A two-dimensional exciton with Rashba coupling in both bands

In effective atomic units, H = ½p² + (σ_xp_y − σ_yp_x) + 0.4(τ_xp_y − τ_yp_x) − 1/r describes the relative motion at zero total momentum, with Pauli matrices σ and τ for the two carriers and no exchange. Enclose E, the second level with J_z = L_z + (σ_z + τ_z)/2 = 0 and even parity under x → −x combined with σ_xτ_x, in the 2D continuum.

Bounds are rounded outwards (lower ones down, upper ones up), and each ε up to which W ≥ 0 is proved is rounded down. Gaps and percentages come from the printed numbers.

The mirror parity makes the two helicities equal, so the couplings add. Without the attraction, H₀ has in this sector the lowest band ½p² − √((1.4p_y)² + (1.4p_x)²). Its minimum is at |p| = 1.4, where the energy is E₀ = −1.4²/2 = −0.98. Below, a label (m, spin) stands for its normalized projection on the mirror sector, so that m = 0 with ↑↓ has the spinor (|↑↓⟩ + |↓↑⟩)/√2.

Giving 0.16p² to the attraction puts its second level in this sector, n = 3/2, at −(2/9)/0.32. Then the band of H₀ − 0.16p² starts at −1.4²/1.36 = −49/34. Together, E ≥ −2.1357.

To prove E ≥ ε, show that H − ε has at most one negative eigenvalue. For a share t of the kinetic energy, write H − ε = [t(p² + λ²)/2 − 1/r] + W. The bracket is diagonal in the Sturmians, which are Coulomb functions with the common exponent λ and ⟨1/r⟩ = 1. Its entries are tλn − 1, with n = radial nodes + |m| + ½, so only the first few are negative. If W ≥ 0, then W ≥ WP(PWP)⁻¹PW for any projector P (Aronszajn), and with P on a few Sturmians that leaves a finite matrix.

Now P takes all Sturmians with n ≤ N. The upper bound is Rayleigh–Ritz's in the same shells, with its own λ, and both are checked in interval arithmetic.
N | functions | λ | t | lower | upper | gap/binding | seconds, given λ
3/2 | 3 | 1.9 | 0.26 | −1.80 | −0.2 | 4.2 | 0.007
5/2 | 5 | 1.8 | 0.21 | −1.61 | −1.02 | 1.6 | 0.008
9/2 | 9 | 1.8 | 0.16 | −1.426 | −1.297 | 0.34 | 0.008
13/2 | 13 | 1.8 | 0.14 | −1.376 | −1.348 | 0.074 | 0.008
19/2 | 19 | 1.8 | 0.138 | −1.36105 | −1.35940 | 0.0043 | 0.009
27/2 | 27 | 1.8 | 0.137 | −1.360239 | −1.360205 | 8.9e-5 | 0.01
39/2 | 39 | 1.8 | 0.137 | −1.360223111 | −1.360223046 | 1.7e-7 | 0.01
The binding energy obeys 0.380223046 ≤ E₀ − E ≤ 0.380223111, and relative gaps use its lower end. The earlier lower bound falls short of the best upper one by 204% (shared kinetic energy).

At N = 27/2 and λ = 1.8, a small t leaves more Sturmians with tλn < 1, and a large t makes W ≥ 0 fail sooner:
t | 1/(tλ) | W ≥ 0 is proved up to ε = | lower
0.01 | 55.6 | −1.0061 | none found
0.03 | 18.5 | −1.0590 | none found
0.08 | 6.94 | −1.1949 | −1.360310
0.137 | 4.06 | −1.3576 | −1.360239
0.27 | 2.06 | −1.7799 | −1.780

The best Ritz function's moments (uncertified) are ⟨1/r⟩ ≈ 0.664, ⟨r⟩ ≈ 2.05, ⟨σ_xp_y − σ_yp_x⟩ ≈ −1.47, ⟨τ_xp_y − τ_yp_x⟩ ≈ −1.47 and ⟨σ·τ⟩ ≈ 1.00. The weights of abs(m) = 0 and 1 are 0.5247 and 0.4753.

Other levels, bounded the same way:
sector | level | lower | upper | level − E ≥ | ≤
J_z = 0, odd mirror parity | 1 | −2.34023 | −2.34022 | −0.98001 | −0.97999
J_z = 1 | 1 | −3.15430 | −3.15429 | −1.79408 | −1.79406
J_z = 2 | 1 | −1.57939 | −1.57936 | −0.21917 | −0.21913
J_z = 0, even mirror parity | 1 | −3.61932 | −3.61917 | −2.25910 | −2.25894

Varying a factor on the coupling:
factor | E₀ | binding at least | at most
0.3 | −0.0882 | 0.27300 | 0.27301
0.7 | −0.4802 | 0.34513 | 0.34514
1 | −0.98 | 0.38022 | 0.38023
1.4 | −1.9208 | 0.41122 | 0.41123